Bounding an observable with 2-RDM conditions: 9 electrons in 7 orbitals of the radical O=C1[N]O1

The radical CNO₂ (SMILES O=C1[N]O1, with its heavy atoms numbered from the left). Bond lengths in Å: O1–C 1.16; N–O4 1.40. We keep 9 electrons in 7 atom-centred combinations of ROHF/6-31G* orbitals of the doublet, and freeze the other 20. They are 1 = sp(N→O4), 2 = sp(O4→N), 3 = sp(N), 4 = p(N), 5 = p(O4), 6 = p(O1), 7 = p(C).

H = Σ h_pq E_pq + ½ Σ (pq|rs)(E_pq E_rs − δ_qr E_ps), where E_pq = a_p†a_q + b_p†b_q, and a and b annihilate up and down electrons. Our bounds are for this finite model, defined by these rounded integrals, with h_pq = h_qp, (pq|rs) = (qp|rs) = (rs|pq) and all others zero. Repulsion integrals under 3 were replaced by their mean field. All energies are in millihartree.
h11 = −4442, h22 = −4537, h33 = −4117, h44 = −4037, h55 = −3957, h66 = −2687, h77 = −3263, h12 = −517, h13 = −232, h23 = −9, h45 = −107, h46 = 2, h47 = −134, h56 = 4, h57 = −110, h67 = −132
(11|11) = 855, (11|22) = 523, (11|33) = 660, (11|44) = 690, (11|55) = 413, (11|66) = 215, (11|77) = 359, (22|22) = 959, (22|33) = 363, (22|44) = 406, (22|55) = 763, (22|66) = 224, (22|77) = 373, (33|33) = 777, (33|44) = 659, (33|55) = 305, (33|66) = 191, (33|77) = 297, (44|44) = 727, (44|55) = 343, (44|66) = 214, (44|77) = 351, (55|55) = 800, (55|66) = 217, (55|77) = 342, (66|66) = 825, (66|77) = 396, (77|77) = 671
(12|12) = 18, (13|13) = 79, (14|14) = 52, (15|15) = 4, (23|23) = 8, (25|25) = 64, (27|27) = 3, (34|34) = 103, (45|45) = 3, (47|47) = 5, (57|57) = 4, (67|67) = 7
(11|12) = 18, (11|13) = 59, (11|23) = 6, (11|45) = 8, (11|46) = 8, (11|57) = 5, (11|67) = −10, (22|12) = 20, (22|13) = 50, (22|23) = −45, (22|45) = 9, (22|47) = 6, (22|56) = 6, (22|67) = −10, (33|12) = −13, (33|13) = −10, (33|23) = 29, (33|45) = −4, (33|46) = 9, (33|47) = −9, (33|67) = −7, (44|13) = 17, (44|23) = 12, (44|46) = 9, (44|57) = 4, (44|67) = −9, (55|13) = 38, (55|23) = −36, (55|47) = 4, (55|56) = 7, (55|67) = −8, (66|12) = 5, (66|13) = −3, (66|23) = −4, (66|46) = 8, (66|47) = −11, (66|56) = 6, (66|57) = −8, (66|67) = −9, (77|12) = 19, (77|23) = −12, (77|45) = 4, (77|46) = −4, (77|47) = −5, (77|56) = −3, (77|57) = −4, (77|67) = −4
(12|13) = 11, (12|45) = 5, (13|23) = −11, (13|45) = 6, (14|15) = 7, (14|25) = 12, (14|27) = 3, (14|34) = 30, (14|37) = −3, (15|25) = 4, (15|34) = 8, (17|25) = 3, (24|25) = 5, (25|27) = 3, (25|34) = 9, (25|35) = −4, (34|35) = −4, (34|36) = 3, (34|37) = −8

We want two-sided bounds on A = E64², twice the amplitude for moving a pair from p(N) to p(O1), in the lowest doublet. Which conditions matter for it? The variational 2-RDM (two-electron reduced density matrix) lower bound, or bootstrap, is a semidefinite program. Its unknowns are the one- and two-body moments (expectation values), and it minimizes ⟨H⟩ under conditions that the true state meets. The moments that it finds, the minimizer, need not be those of any state. They can be taken real, and averaged over spin rotations and the changes of orbitals' signs that leave H unchanged. For an open shell, averaging over rotations makes the program smaller but the bound weaker. We start with the sum rules ⟨N⟩ = 9, ⟨E_pq N⟩ = 9⟨E_pq⟩ and ⟨S²⟩ = ¾, and with ⟨O†O⟩ ≥ 0 for every O that removes two electrons (the P condition), adds two (Q) or moves one (G). To bound A, we minimize ⟨A⟩ or ⟨−A⟩ instead, with the ceiling ⟨H⟩ ≤ −21606.79, which is just above the energy of the trial state. At each step we try further conditions, going on to larger ones, up to a limit, if none gains much. We shortlist them by their results, and from that list keep the cheapest that narrows the range at least nine tenths as much as the best. Tables also give the gain in the energy bound.

For orbital 1, say, α1 = a1†a1, β1 = b1†b1, α1′ = 1 − α1, n1 = E11, m1 = 2 − n1, q1 = n1 − 1, S1 is its spin, and z1 and s1 project on zero and single occupation. A configuration lists the number of electrons in each orbital. We compare with a trial state, here the lowest doublet eigenvector, at −21606.796. Its main configurations, with their weights rounded down, are 1121211 20.6%, 1121220 14.1%, 0221211 9.6%, 0221220 6.7%, 2021211 5.1%, 1121121 5.0%. Numbers are computed in floating point unless they are called proved. Proved bounds are rounded outwards. Unproved energies and gains can be off by 1 in their last digit, as we round them so that they add up. Working uses the printed numbers, an expectation value given without working uses the unrounded moments, and a 0 may be a small number rounded.

The trial state has ⟨A⟩ = 0.0063. Adding λA to H, made Hermitian, would change its energy by λ⟨A⟩ − ½χλ² to second order, with χ = 0.0741 per hartree. So actual states with a small extra energy g can shift ⟨A⟩ by about √(2χg). P, Q and G bound the energy by −21618.353, which is g = 11.563 below the ceiling, and that suggests a range of ±0.0414. Diagonalizing H + λA for all λ shows that actual doublet states within that g shift it by −0.0461 and +0.0486 at most.

Step 1. The range is −0.0481 to 0.0540, a width of 0.1021. We always look at the end that is further from the trial state's value. Here that is the lower end, the minimizer of ⟨A⟩. We show a few of the moments, rounded, in units of 10⁻⁴. We mostly pick ones that differ a lot from the trial state's, or that A or a test below depends on.
moment | meaning | trial state | minimizer
m3m5 | holes in sp(N) times holes in p(O4) | 41 | 127
q1q6 | excess electrons in sp(N→O4) times excess electrons in p(O1) | −860 | −756
S1·S4 | spin correlation of sp(N→O4) and p(N) | 111 | 298
S4·S6 | spin correlation of p(N) and p(O1) | −118 | 11
E64 | an electron from p(N) to p(O1) | −1778 | −1438
E74 | an electron from p(N) to p(C) | 3595 | 4140
E64² | a pair from p(N) to p(O1) | 63 | −481
Against the trial state, the minimizer changes the terms of H that move no electrons by −2.23. Among the others, it saves most on moving an electron from p(N) to p(C) (−15.36).

In the first two steps we search separately for broken equations ⟨[H, E_pq]⟩ = 0, and may reserve a numbered test for one of them, even if other kinds of test promise more. To find the other numbered tests, we scan thousands of simple inequalities at the minimizer, and pick a few that it breaks, favouring short ones with a large estimated gain.

(1) An eigenstate's energy doesn't change to first order when p(N) is rotated into p(O1), so ⟨[H, E64]⟩ = 0. We write out the commutator's largest terms, with the moments as plain numbers, and add the others last.
⟨[H, E64]⟩ = ⟨−857 E64 + 141 E76 + 611 E64n6 − 200 E74 + 513 E64m4 + 90 E65 − 29.5 q6 + …⟩ = −857(−0.1438) + 141(0.7701) + 611(−0.1356) − 200(0.414) + 513(−0.1195) + 90(−0.2675) − 29.5(0.4127) + (−8.42) ≈ −39.8, which is impossible.

(2) An orbital that is empty or doubly occupied acts as a spin ½ (Anderson's pseudospin), which adding a pair flips. W = ¼[(n3 − 1)(n5 − 1) + (E35² + E53²)] is a product of the pseudospins of sp(N) and p(O4). It is ¼ or −¾ if neither is singly occupied, and otherwise 0. So W ≤ ¼(1 − s5).
⟨¼(1 − s5) − W⟩ = ⟨¼ m3 + ½ z5 − ¼ m3m5 − ½ E53²⟩ = ¼(150) + ½(19) − ¼(127) − ½(56) = −12.75, which is impossible. The trial state gives 12.1.

(3) An odd number of electrons in sp(N→O4), sp(O4→N) and p(O1) leaves a net spin. With Y = q1 + q2 − q6 and T = S1 + S2 − S6, Y + 2Tz is odd, so its square is at least 1, and averaging over rotations gives 3Y² + 4T² ≥ 3.
⟨Y²⟩ = ⟨3 − s1 − s2 − s6 + 2 q1q2 − 2 q1q6 − 2 q2q6⟩ = 30000 − 5571 − 5573 − 5062 + 2(−4358) − 2(−756) − 2(889) = 4812
⟨T²⟩ = ⟨¾ s1 + ¾ s2 + ¾ s6 + 2 S1·S2 − 2 S1·S6 − 2 S2·S6⟩ = ¾(5571) + ¾(5573) + ¾(5062) + 2(−4159) − 2(70) − 2(−54) = 3804.5
⟨3Y² + 4T² − 3⟩ = 3(4812) + 4(3804.5) − 30000 = −346, which is impossible. The trial state gives 287.

Erdahl's T2 condition is ⟨O†O + OO†⟩ ≥ 0 for any sum O of products of a creator followed by two annihilators. The three-body terms cancel. Three sets in braces give the orbitals for each of O's three factors. Doublet or quartet limits O to that spin. The Brillouin conditions are ⟨[H, E_pq]⟩ = 0, which holds in any eigenstate.
A condition's cost is its number of Lagrange multipliers: one for an equation or inequality, and r(r + 1)/2 for each spin block with r rows, which makes 3724 for P, Q and G.
To search for good orbitals for a type of condition, we estimate the gains of many choices for the end that we look at, solve with up to three of the most promising, and list the best for that end. Other candidates may just take the orbitals of a numbered test. In all we solve with 8 conditions, and list 6.
condition | cost | energy gain | least ⟨A⟩ | greatest ⟨A⟩ | width
(2) alone | 1 | 0.022 | −0.0480 | 0.0540 | 0.1020
(1) alone | 1 | 0.000 | −0.0419 | 0.0524 | 0.0943
(3) alone | 1 | 0.000 | −0.0480 | 0.0540 | 0.1020
Brillouin conditions | 21 | 0.000 | −0.0389 | 0.0421 | 0.0810
(3) for every choice of orbitals | 105 | 0.000 | −0.0480 | 0.0540 | 0.1020
quartet T2 on {4,5,7}†{1,4,5}{2,4,5} | 171 | 0.000 | −0.0479 | 0.0540 | 0.1019
The Brillouin conditions close 0% of the energy gap, but 21% of the range. We keep the Brillouin conditions.

Step 2. We look at the lower end, the minimizer of ⟨A⟩.
moment | meaning | trial state | minimizer
q2q4 | excess electrons in sp(O4→N) times excess electrons in p(N) | 732 | 904
S1·S4 | spin correlation of sp(N→O4) and p(N) | 111 | 296
S5·S7 | spin correlation of p(O4) and p(C) | −395 | −609
E13 | an electron from sp(N) to sp(N→O4) | 209 | 236
E64² | a pair from p(N) to p(O1) | 63 | −389

(4) This tests the amplitude for moving an electron from sp(N) to sp(O4→N) with the T2 operators u = E41a2, v = E42a1 and w = E43a1, writing (u,v) for ⟨u†v + vu†⟩.
(u,u) = ⟨½ + ½ q1q2 − ½ q1q4 − ½ q2q4 − 2 S1·S4⟩ = 2219
(v,v) = ⟨½ + ½ q1q2 − ½ q1q4 − ½ q2q4 − 2 S2·S4⟩ = 3322
(w,w) = ⟨½ + ½ q1 − ½ q4 − ½ q1m3 − ½ q1q4 + ½ m3q4 − 2 S3·S4⟩ = 3934
(u,v) = ⟨−¼ − ¼ q1q2 + ¼ q1q4 + ¼ q2q4 − S1·S2 + S1·S4 + S2·S4⟩ = 2769
(u,w) = ⟨½ E13E21 − ½ E43E24⟩ = −171
(v,w) = ⟨½ E23 + ½ E23q1 + E43E24⟩ = 420
For O = 7u − 6v + w, (O,O) = 49(2219) + 36(3322) + 3934 − 84(2769) + 14(−171) − 12(420) = −7773, which is impossible. The trial state gives 4211.

(5) An odd number of electrons in sp(N→O4), sp(O4→N), sp(N) and p(N) leaves a net spin. With Y = q1 + q2 − m3 + q4 and T = S1 + S2 + S3 − S4, Y + 2Tz is odd, so 3Y² + 4T² ≥ 3.
⟨Y²⟩ = ⟨3 + m3 − s1 − s2 + 2 z3 − s4 + 2 q1q2 − 2 q1m3 + 2 q1q4 − 2 q2m3 + 2 q2q4 − 2 m3q4⟩ = 30000 + 159 − 5542 − 5542 + 2(62) − 7493 + 2(−4371) − 2(91) + 2(−897) − 2(86) + 2(904) − 2(117) = 2390
⟨T²⟩ = ⟨¾ s1 + ¾ s2 + ¾ s3 + ¾ s4 + 2 S1·S2 + 2 S1·S3 − 2 S1·S4 + 2 S2·S3 − 2 S2·S4 − 2 S3·S4⟩ = ¾(5542) + ¾(5542) + ¾(35) + ¾(7493) + 2(−4134) + 2(−17) − 2(296) + 2(−9) − 2(−255) − 2(−2) = 5561
⟨3Y² + 4T² − 3⟩ = 3(2390) + 4(5561) − 30000 = −586, which is impossible. The trial state gives 236.

T1 is like T2, but for products of three annihilators. T2′ extends T2 by letting each of its two squares add its own single annihilators, on any of the same orbitals, to O. Braces limit O to some orbitals.
We solve with 27 conditions, and list 10. From a long list like this one we also drop some at random, but never the best of all for that end.
condition | cost | energy gain | least ⟨A⟩ | greatest ⟨A⟩ | width
(5) alone | 1 | 0.026 | −0.0383 | 0.0414 | 0.0797
T2 on {4}†{1}{2,3} | 13 | 0.261 | −0.0385 | 0.0418 | 0.0803
T1 on {4,6,7} | 37 | 0.562 | −0.0366 | 0.0403 | 0.0769
T2 on {4,5}†{7}{4,5,6} | 99 | 0.245 | −0.0386 | 0.0421 | 0.0807
quartet T1 on {1,2,3,4,5,6} | 210 | 0.003 | −0.0389 | 0.0421 | 0.0810
T2′ on {4,6,7} | 606 | 0.673 | −0.0368 | 0.0403 | 0.0771
T2 on {4,5,6,7}†{4,6,7}{4,6,7} | 744 | 1.265 | −0.0338 | 0.0401 | 0.0739
T1 on {3,4,5,6,7} | 875 | 1.442 | −0.0327 | 0.0378 | 0.0705
T1 on {1,7}{2,4,6}{2,4,5,6,7} | 900 | 0.714 | −0.0349 | 0.0406 | 0.0755
T2′ on {4,5,6,7}†{4,6}{4,5,6,7} | 1806 | 2.100 | −0.0285 | 0.0374 | 0.0659
We keep T2′ on {4,5,6,7}†{4,6}{4,5,6,7}.

Step 3. We look at the lower end, the minimizer of ⟨A⟩.
moment | meaning | trial state | minimizer
z3 | sp(N) empty | 21 | 62
S1·S4 | spin correlation of sp(N→O4) and p(N) | 111 | 305
S2·S4 | spin correlation of sp(O4→N) and p(N) | −117 | −281
E13 | an electron from sp(N) to sp(N→O4) | 209 | 229
E64² | a pair from p(N) to p(O1) | 63 | −285

(6) Let T = S1 + S2 + S3, the spin of sp(N→O4), sp(O4→N) and sp(N), and R = S − T. They must couple to spin ½, so T·S = ½(S² + T² − R²) is 0 if T² = 0, and otherwise has these ranges: T² = ¾, −¼ to ¾; T² = 2, −½ to 1; T² = 15/4, −¾ to 5/4. So T² − T·S ≥ 0.
⟨T·R⟩ = ⟨S1·S4 + S1·S5 + S1·S6 + S1·S7 + S2·S4 + S2·S5 + S2·S6 + S2·S7 + S3·S4 + S3·S5 + S3·S6 + S3·S7⟩ = 305 + (−93) + 83 + (−70) + (−281) + 104 + (−68) + 81 + (−6) + 1 + 2 + 13 = 71
With T·S = T² + T·R, ⟨T² − T·S⟩ = ⟨−T·R⟩ = −71, which is impossible. The trial state gives 15.4.

(7) This tests the amplitude for moving an electron from sp(N→O4) to sp(O4→N) with the T2 operators u = b1†a1a2, v = b3†a1a3 and w = b4†a2a4.
(u,u) = ⟨α1β1′α2 + α1′β1α2′⟩ = ⟨½ s1 + ⅔ S1·S2⟩ = ½(5546) + ⅔(−4141) ≈ 12.3
(v,v) = ⟨α1α3β3′ + α1′α3′β3⟩ = ⟨½ m3 − z3 + ⅔ S1·S3⟩ = ½(155) − 62 + ⅔(−11) ≈ 8.2
(w,w) = ⟨α2α4β4′ + α2′α4′β4⟩ = ⟨½ s4 + ⅔ S2·S4⟩ = ½(7481) + ⅔(−281) ≈ 3553
(u,v) = ⟨−a2†b3†b1a3⟩ = ⟨⅙ E21m3 − ⅓ E23E31⟩ = ⅙(−12) − ⅓(−45) = 13
(u,w) = ⟨a1†b4†b1a4⟩ = ⟨−⅔ S1·S4⟩ = −⅔(305) ≈ −203
(v,w) = 0
For O = 18u − 14v + w, (O,O) = 324(12.3) + 196(8.2) + 3553 − 504(13) + 36(−203) − 28(0) ≈ −4715, which is impossible. The trial state gives 5496.

We can ask that a few orbitals have a positive reduced density matrix, with only the electron numbers and spins that the other orbitals can complete. Its higher moments are new unknowns, shared with any other condition on those orbitals.
We solve with 23 conditions, and list 10.
condition | cost | energy gain | least ⟨A⟩ | greatest ⟨A⟩ | width
(7) alone | 1 | 0.069 | −0.0283 | 0.0372 | 0.0655
(6) alone | 1 | 0.191 | −0.0278 | 0.0368 | 0.0646
(7) with any coefficients | 6 | 0.077 | −0.0283 | 0.0372 | 0.0655
(6) for every choice of orbitals | 35 | 0.191 | −0.0278 | 0.0368 | 0.0646
density matrix of {1,2,4} | 104 | 0.518 | −0.0270 | 0.0363 | 0.0633
T1 on {1,2}{1,3,4,5}{2,3,4,5} | 573 | 0.881 | −0.0259 | 0.0357 | 0.0616
T2′ on {1,2,3} | 606 | 0.343 | −0.0278 | 0.0367 | 0.0645
T2 on {1,2,3}†{4,5}{1,2,3} | 837 | 1.200 | −0.0256 | 0.0347 | 0.0603
density matrix of {1,2,3,4} | 847 | 2.572 | −0.0214 | 0.0315 | 0.0529
T1 on {1,2,3,4,5} | 875 | 1.006 | −0.0255 | 0.0354 | 0.0609
We keep the density matrix of {1,2,3,4}.

Step 4. We look at the lower end, the minimizer of ⟨A⟩.
moment | meaning | trial state | minimizer
S1·S6 | spin correlation of sp(N→O4) and p(O1) | 10 | 87
S2·S5 | spin correlation of sp(O4→N) and p(O4) | 35 | 110
S5·S7 | spin correlation of p(O4) and p(C) | −395 | −486
E75 | an electron from p(O4) to p(C) | 3260 | 3337
E64² | a pair from p(N) to p(O1) | 63 | −214

(8) An odd number of electrons in p(N), p(O4), p(O1) and p(C) leaves a net spin. With Y = q4 − m5 + q6 + q7 and T = S4 + S5 + S6 + S7, Y + 2Tz is odd, so 3Y² + 4T² ≥ 3.
⟨Y²⟩ = ⟨3 + m5 − s4 + 2 z5 − s6 − s7 − 2 q4m5 + 2 q4q6 + 2 q4q7 − 2 m5q6 − 2 m5q7 + 2 q6q7⟩ = 77
⟨T²⟩ = ⟨¾ s4 + ¾ s5 + ¾ s6 + ¾ s7 + 2 S4·S5 + 2 S4·S6 + 2 S4·S7 + 2 S5·S6 + 2 S5·S7 + 2 S6·S7⟩ = 7338
⟨3Y² + 4T² − 3⟩ = 3(77) + 4(7338) − 30000 = −417, which is impossible. The trial state gives 110.

The stability condition is ⟨[O†, [H, O]]⟩ ≥ 0 for every combination O of the E_pq, which keeps N and S and so can't lower the energy.
We solve with 27 conditions, and list 10.
condition | cost | energy gain | least ⟨A⟩ | greatest ⟨A⟩ | width
(8) alone | 1 | 0.158 | −0.0210 | 0.0313 | 0.0523
quartet T2 on {1,2,3} | 45 | 0.000 | −0.0214 | 0.0315 | 0.0529
T2′ on {1,2,3}†{5}{1,2} | 231 | 0.055 | −0.0213 | 0.0315 | 0.0528
T2 on {1,2,3}†{4,7}{4,5,6,7} | 786 | 1.151 | −0.0192 | 0.0302 | 0.0494
T2 on {1,2,3}†{4,5,7}{4,5,6,7} | 1206 | 1.483 | −0.0188 | 0.0287 | 0.0475
stability condition | 1225 | 0.000 | −0.0214 | 0.0315 | 0.0529
density matrices of {1,4,5,7} and {2,4,5,7} | 1694 | 1.522 | −0.0162 | 0.0293 | 0.0455
all of T1 | 6958 | 2.228 | −0.0157 | 0.0260 | 0.0417
T2′ on {1,2,4,5,7} | 10455 | 2.220 | −0.0144 | 0.0277 | 0.0421
T2′ on {1,2,4,5,6,7}†{1,3,4,7}{1,4,5,7} | 13458 | 1.334 | −0.0164 | 0.0302 | 0.0466
We keep all of T1.

Step 5. We look at the lower end, the minimizer of ⟨A⟩.
moment | meaning | trial state | minimizer
S1·S5 | spin correlation of sp(N→O4) and p(O4) | −31 | −93
S1·S6 | spin correlation of sp(N→O4) and p(O1) | 10 | 71
E64 | an electron from p(N) to p(O1) | −1778 | −1821
E75 | an electron from p(O4) to p(C) | 3260 | 3357
E64² | a pair from p(N) to p(O1) | 63 | −157

We solve with 12 conditions, and list 7.
condition | cost | energy gain | least ⟨A⟩ | greatest ⟨A⟩ | width
doublet T2 on {4,5,6,7}†{1,2}{2,3} | 406 | 0.212 | −0.0150 | 0.0257 | 0.0407
quartet T1 | 630 | 0.000 | −0.0157 | 0.0260 | 0.0417
density matrix of {2,4,5,7} | 847 | 0.688 | −0.0130 | 0.0249 | 0.0379
T2′ on {1,2,3}†{1,2,3}{5,6,7} | 2589 | 0.329 | −0.0147 | 0.0252 | 0.0399
T1 on {1,2,3,4,5,6} | 2695 | 0.000 | −0.0157 | 0.0260 | 0.0417
doublet T2 on {3,4,5,7}†{1,2,3}{1,3,4,5} | 3240 | 0.082 | −0.0155 | 0.0259 | 0.0414
quartet T2 on {1,2,3,4,5,7}†{1,2,3,4,5,7}{2,3,4,5,6,7} | 8001 | 0.348 | −0.0144 | 0.0253 | 0.0397
We keep the density matrix of {2,4,5,7}.

Step 6. We look at the lower end, the minimizer of ⟨A⟩.
moment | meaning | trial state | minimizer
S1·S5 | spin correlation of sp(N→O4) and p(O4) | −31 | −92
S1·S6 | spin correlation of sp(N→O4) and p(O1) | 10 | 68
E13 | an electron from sp(N) to sp(N→O4) | 209 | 221
E75 | an electron from p(O4) to p(C) | 3260 | 3333
E64² | a pair from p(N) to p(O1) | 63 | −130

A triangle inequality says that the probabilities of an occupation pattern on three spin orbitals and of its opposite have a nonnegative sum.
We solve with 16 conditions, and list 10.
condition | cost | energy gain | least ⟨A⟩ | greatest ⟨A⟩ | width
T1 on {1,2,3,4} | 220 | 0.000 | −0.0130 | 0.0249 | 0.0379
density matrices of {1,2,5}, {1,2,6}, {1,2,7} and {1,3,5} | 416 | 0.108 | −0.0127 | 0.0246 | 0.0373
T2 on {1,2,6} | 423 | 0.003 | −0.0130 | 0.0249 | 0.0379
all triangle inequalities | 728 | 0.000 | −0.0130 | 0.0249 | 0.0379
quartet T2 on {1,3,4,7}†{1,3,4,5,6}{2,3,4,5,6} | 1830 | 0.001 | −0.0129 | 0.0249 | 0.0378
T1 on {1,2,3,4,5,6} | 2695 | 0.000 | −0.0130 | 0.0249 | 0.0379
quartet T2 on {1,2,3,4,5,7} | 4095 | 0.093 | −0.0127 | 0.0246 | 0.0373
T2′ on {2,4,5,6,7} | 10455 | 0.515 | −0.0111 | 0.0240 | 0.0351
quartet T2 | 10878 | 0.334 | −0.0119 | 0.0240 | 0.0359
T2 on {1,2,3,4,6,7}†{1,2,3}{1,5,6,7} | 11802 | 0.206 | −0.0124 | 0.0242 | 0.0366
We keep T2′ on {2,4,5,6,7}.

For comparison, we add whole conditions to P, Q and G in place of ours.
condition | cost | energy gap | width | width with the Brillouin conditions too
all of T1 | 6958 | 6.940 | 0.0731 | 0.0544
all of T2′ | 74781 | 0.574 | 0.0192 | 0.0137

For the member of the multiplet with Sz = S, which S₊ annihilates, instead of the average over rotations, P, Q and G alone would cost 10675 and leave an energy gap of 5.000.

For the conditions that we kept, the Lagrange multipliers write A and −A as constants plus terms with nonnegative expectation values (sum-of-squares certificates, too long to print). Rounding them and the trial state, checking in exact arithmetic and rounding the result outwards proves −0.0112 ≤ ⟨A⟩ ≤ 0.0241.